Second-order bounds on the dipole moment μ_z of H₂S⁺

H₂S⁺ lies in the yz plane, with z pointing from S along the bisector of its two equal bonds. It has S–H = 1.37 Å and ∠HSH = 93°. Ĥ is the Coulomb Hamiltonian of 7 electrons (10 more are frozen) in 6 orbitals: 4a₁² 2b₂² 5a₁² 2b₁¹ of Hartree–Fock (ROHF) in cc-pVDZ, and the 2 virtual combinations closest to the STO-3G space. Its rounded integrals define a finite-basis problem, not the continuum one. Energies are in Eh, with totals counted from E(ROHF) = −398.351 Eh. The spin-averaged Fock levels are 4a₁ −1.314 (77% on S), 2b₂ −0.910 (53% on S), 5a₁ −0.828 (81% on S), 2b₁ −0.544 (100% on S), 3b₂ 0.036 (53% on H) and 6a₁ 0.104 (58% on H). Percentages are uncertified weights of orbitals on sets of like atoms and, below, of vectors in excitations i → a of the ROHF determinant (only the largest are listed).

ψ is the lowest of 49 ²B₁ states (in C₂v), and A is the dipole moment μ_z, Σqz over all charges q, about the centre of nuclear charge (in D). Operators are projected on these states. Enclose ⟨A⟩ in ψ with a width quadratic in the error of the trial states φ: Ritz vectors in the Hartree–Fock determinant's Krylov spaces. A sharp floor under the second level may be used. Bounds are rounded outwards. Widths are taken from the printed bounds; other table entries, intermediate steps and diagnostics use unrounded values.

As exceptions, shares of the width and ratios quoted in the text come from the printed numbers. The bound s on the sine of φ's angle to ψ is rounded up.

The one-electron matrix of A has the rounded eigenvalues −4.44, −4.09, −1.76, 0.35, 0.59, 3.05, and the frozen electrons add 5.03. Filling the unrounded ones from either end with 4 up spins and 3 down spins gives A₋ = −15.3 ≤ A ≤ A₊ = 11.3. The second ²B₁ level (66% 2b₂ → 3b₂), rounded down, is β = 0.446. A verified Cholesky factorization of Ĥ − β plus a rank-one term proves that only ψ lies below it (this step needs the whole matrix, and is not timed below). Let E and a be the means in φ, r = (Ĥ − E)φ, σ = ‖r‖ and f = (A − a)φ. By Temple and Eckart, the sine of φ's angle to ψ is at most s = σ/√(σ² + (β − E)²).

For x ⊥ φ, subtracting [Ĥ, |x⟩⟨φ| − |φ⟩⟨x|] from A leaves ⟨A⟩ unchanged since ψ is an eigenstate (the hypervirial theorem). In φ, the mean becomes a′ = a − 2⟨r, x⟩ and the spread ρ = ‖f − Kx‖, where K is Ĥ − E projected off φ. Splitting ψ along and across φ then puts ⟨A⟩ between a′ ∓ 2sρ + s²(A∓ − a′ ∓ 2σ‖x‖), and solving Kx ≈ f removes the term linear in s.

Krylov 6 has E = −0.0366 and σ = 0.003294, so s = 0.003294/√(0.003294² + 0.4826²) ≈ 0.00683. It has a = 1.54994, ‖f‖ = 3.812 and ⟨r, f⟩ = −0.00339. On f, K has mean 0.72195 and root mean square 0.72613, so the best multiple is x = (0.72195/0.72613²) f = 1.37 f, with ρ = 3.812×√(1 − (0.72195/0.72613)²) ≈ 0.408. With x minimizing ρ among m vectors f, Kf, …:
m | ms | ρ | ‖x‖ | a′ | 2sρ | lower | upper
0 | – | 3.81 | 0 | 1.54994 | 0.0520 | 1.49 | 1.61
1 | 0.1 | 0.408 | 5.22 | 1.55922 | 0.00557 | 1.552 | 1.566
2 | 0.3 | 0.114 | 5.32 | 1.55911 | 0.00156 | 1.5567 | 1.5612
4 | 0.6 | 0.0287 | 5.34 | 1.55912 | 0.000392 | 1.5579 | 1.5600
8 | 0.8 | 0.000458 | 5.34 | 1.55912 | 6.26×10⁻⁶ | 1.5583 | 1.5596
16 | 1 | 4.39×10⁻⁷ | 5.34 | 1.55912 | 5.99×10⁻⁹ | 1.5583 | 1.5596

At m = 8 the bounds are 1.55912 − 6.26×10⁻⁶ − 4.66×10⁻⁵×(16.86 + 0.035) and 1.55912 + 6.26×10⁻⁶ + 4.66×10⁻⁵×(9.74 + 0.035). The two terms in ρ are then 0.96% of the width, against 87% at m = 0. The last x is 52% 2b₂ → 3b₂ and 43% 5a₁ → 6a₁, and its largest contributions to a′ − a are 0.0057 (2b₂ → 3b₂) and 0.0030 (5a₁ → 6a₁).

Diagonalization gives 1.559088, from which these errors are counted. Each row uses the first m within 15% of its best width, and the last column divides its width by 0.143, the distance from ROHF's 1.702 to the uncertified true 1.559 (A₋ or A₊ marks a bound no better than that):
φ | dimension | σ | s | error of a | of the last a′ | width at m = 0 | m used | lower | upper | relative width
ROHF | 1 | 0.219 | 0.441 | 0.14 | 0.012 | 14 | 2 | −2.6 | 4.4 | 49
Krylov 2 | 2 | 0.0677 | 0.140 | 0.11 | 0.0028 | 2.8 | 4 | 1.20 | 1.78 | 4.1
Krylov 4 | 4 | 0.0145 | 0.0301 | 0.036 | 0.00046 | 0.49 | 8 | 1.544 | 1.569 | 0.17
Krylov 6 | 6 | 0.00329 | 0.00683 | −0.0091 | 3.1×10⁻⁵ | 0.12 | 8 | 1.5583 | 1.5596 | 0.0091
Krylov 8 | 8 | 0.000572 | 0.00119 | −0.0031 | 4.6×10⁻⁷ | 0.020 | 8 | 1.559064 | 1.559104 | 0.00028

From Krylov 2 to Krylov 8, s falls 120-fold, the plain width 140-fold and the corrected one 14000-fold. The ROHF value, 1.7022475, is first excluded by Krylov 4, and Krylov 8 proves that correlation in this space lowers ⟨A⟩ by 0.143143 to 0.143184 D. ⟨A⟩ is positive, as Krylov 2 is the first to prove. Of the uncertified shift, −0.143, changes of occupation (chiefly 4a₁ −0.009, 2b₂ −0.029, 5a₁ −0.018, 3b₂ +0.031 and 6a₁ +0.025) supply −0.086. The other −0.057 is off-diagonal, A_pq times the density matrix, with its largest terms from 5a₁–6a₁ (2×1.91×(−0.0165) ≈ −0.063), 4a₁–5a₁ (2×2.66×0.00884 ≈ 0.047) and 2b₂–3b₂ (2×2.34×(−0.00878) ≈ −0.041).

Changing S–H from 1.37 Å, with new orbitals, Krylov 8 gives:
S–H | ROHF | range | s | m | ρ | a′ | lower | upper
1.20 Å | 1.42 | [−14.2, 10.6] | 0.00053 | 8 | 0.00015 | 1.3557815 | 1.3557770 | 1.3557842
1.60 Å | 2.19 | [−16.6, 12.4] | 0.0043 | 8 | 0.0023 | 1.84016 | 1.83979 | 1.84038
1.80 Å | 2.73 | [−17.8, 13.4] | 0.014 | 8 | 0.0078 | 2.0435 | 2.0396 | 2.0459
2.20 Å | 4.06 | [−20.5, 15.6] | 0.080 | 8 | 0.046 | 2.12 | 1.96 | 2.22

So ⟨A⟩ rises at each step up to 1.80 Å.